Barta's bound for the Heisenberg model on a 17-site fragment of the honeycomb lattice

For 17 spins 1/2, H = Σ Sᵢ·Sⱼ over 18 bonds: 1–2, 1–4, 3–4, 3–5, 4–6, 5–7, 6–8, 7–8, 8–9, 9–11, 10–11, 10–12, 11–13, 12–14, 13–15, 14–15, 15–16, 16–17. Bound the lowest energy E with total Sᶻ = 1/2, and the step from E to the lowest energy with Sᶻ = 3/2.

Bounds are rounded outwards (lower ones down, upper ones up) unless marked “about”. Errors and the step's range come from the printed bounds.

Rotating the sublattice {2,4,5,8,11,12,15,17} by π about z (Marshall) makes every exchange element −1/2, so E ≥ min Hψ/ψ for any ψ > 0 on the 24,310 configurations with 8 spins down. By Lieb–Mattis the ground state has spin (9 − 8)/2 = 1/2, so E is its energy. If a counts antiparallel bonds, ψ = 1 has Hψ/ψ = 4.5 − a. As a is at most 18 and averages 18×2×8×9/(17×16) = 162/17, −13.5 ≤ E ≤ −5.029.

Take ψ = tᵃ with t = 1.39. Exchanging an antiparallel bond's spins adds −½t^(the change in a) to the diagonal energy. The worst configuration at each a:
a | configurations | down spins of the worst | Hψ/ψ
18 | 1 | {2,4,5,8,11,12,15,17} | −4.5 − ½(2t⁻¹ + 4t⁻² + 12t⁻³) ≥ −8.489
17 | 4 | {2,4,5,8,11,12,15,16} | −4 − ½(t + 3t⁻¹ + 4t⁻² + 9t⁻³) ≥ −8.485
16 | 34 | {1,4,5,8,11,12,15,16} | −3.5 − ½(2t + 4t⁻¹ + 4t⁻² + 6t⁻³) ≥ −8.482
15 | 138 | {2,4,5,8,11,12,13,17} | −3 − ½(t³ + t + 1 + 3t⁻¹ + 3t⁻² + 6t⁻³) ≥ −8.511
14 | 421 | {2,5,6,8,10,13,14,16} | −2.5 − ½(t³ + 2t + 1 + 4t⁻¹ + 3t⁻² + 3t⁻³) ≥ −8.507
13 | 1220 | {1,4,5,8,9,12,15,16} | −2 − ½(t³ + 3t + 1 + 5t⁻¹ + 3t⁻²) ≥ −8.503
12 | 2430 | {1,4,5,9,10,11,14,16} | −1.5 − ½(2t³ + 2t + 2 + 4t⁻¹ + 2t⁻²) ≥ −8.533
11 | 3552 | {2,3,5,8,9,12,15,16} | −1 − ½(2t³ + 4t + 2 + 2t⁻¹ + t⁻²) ≥ −8.444
10 | 4486 | {1,3,4,9,10,11,14,16} | −0.5 − ½(3t³ + t² + t + 1 + 3t⁻¹ + t⁻²) ≥ −8.028
9 | 4444 | {2,6,7,8,10,12,15,16} | −½(3t³ + t² + 3t + 1 + t⁻¹) ≥ −7.940
8 | 3509 | {1,3,4,5,9,10,11,16} | 0.5 − ½(3t³ + 2t² + 2t + t⁻¹) ≥ −7.211
7 | 2370 | {1,4,6,7,8,13,14,15} | 1 − ½(4t³ + 2t² + t) ≥ −6.999
6 | 1115 | {3,4,5,6,10,11,12,13} | 1.5 − ½(4t³ + 2t²) ≥ −5.804
5 | 456 | {1…5,9,11,13} | 2 − ½(4t³ + t²) ≥ −4.338
4 | 102 | {1,2,4,6,8,9,11,13} | 2.5 − ½(4t³) ≥ −2.872
3 | 24 | {1,2,10…15} | 3 − ½(3t³) ≥ −1.029
2 | 2 | {1,3…9} | 3.5 − ½(t³ + t) ≥ 1.462
1 | 2 | {1…8} | 4 − ½(t³) ≥ 2.657
So E ≥ −8.533. Raising t worsens the row a = 12, and lowering it a = 15. Numerically, those values of a hold 12% and 20% of the true state's weight.

For comparison, H is the sum of the stars of 1, 2 and 3 bonds around {2,4,5,8,11,12,15,17}, with the minima −(1 + 2)/4, −(2 + 2)/4 and −(3 + 2)/4, so E ≥ −2×0.75 − 2×1 − 4×1.25 = −8.5.

The eigenvector certifies −7.74150 ≤ E ≤ −7.74149. Barta's and Rayleigh's bounds, each optimized, with parameters counted after symmetry and errors relative to that upper end:
  tᵃ (1 parameter): −8.514 (10%) and −7.221 (6.7%)
  a factor per bond and site (17 parameters, 0.2 s): −8.229 (6.3%) and −7.439 (3.9%)
  + pairs at distance 2 (29 parameters, 0.6 s): −8.145 (5.2%) and −7.558 (2.4%)
  + all pairs (71 parameters, 6 s): −7.937 (2.5%) and −7.727 (0.19%)
Rayleigh's best t is about 1.654, and at its unrounded value Barta's bound is about −11.6.

With 7 spins down, such functions give [−7.465, −7.126]. So by them alone the step lies between −7.465 + 7.727 = 0.262 and −7.126 + 7.937 = 0.811. That sector's eigenvector certifies [−7.16698, −7.16697], and the two eigenvectors narrow the difference to [0.57451, 0.57453].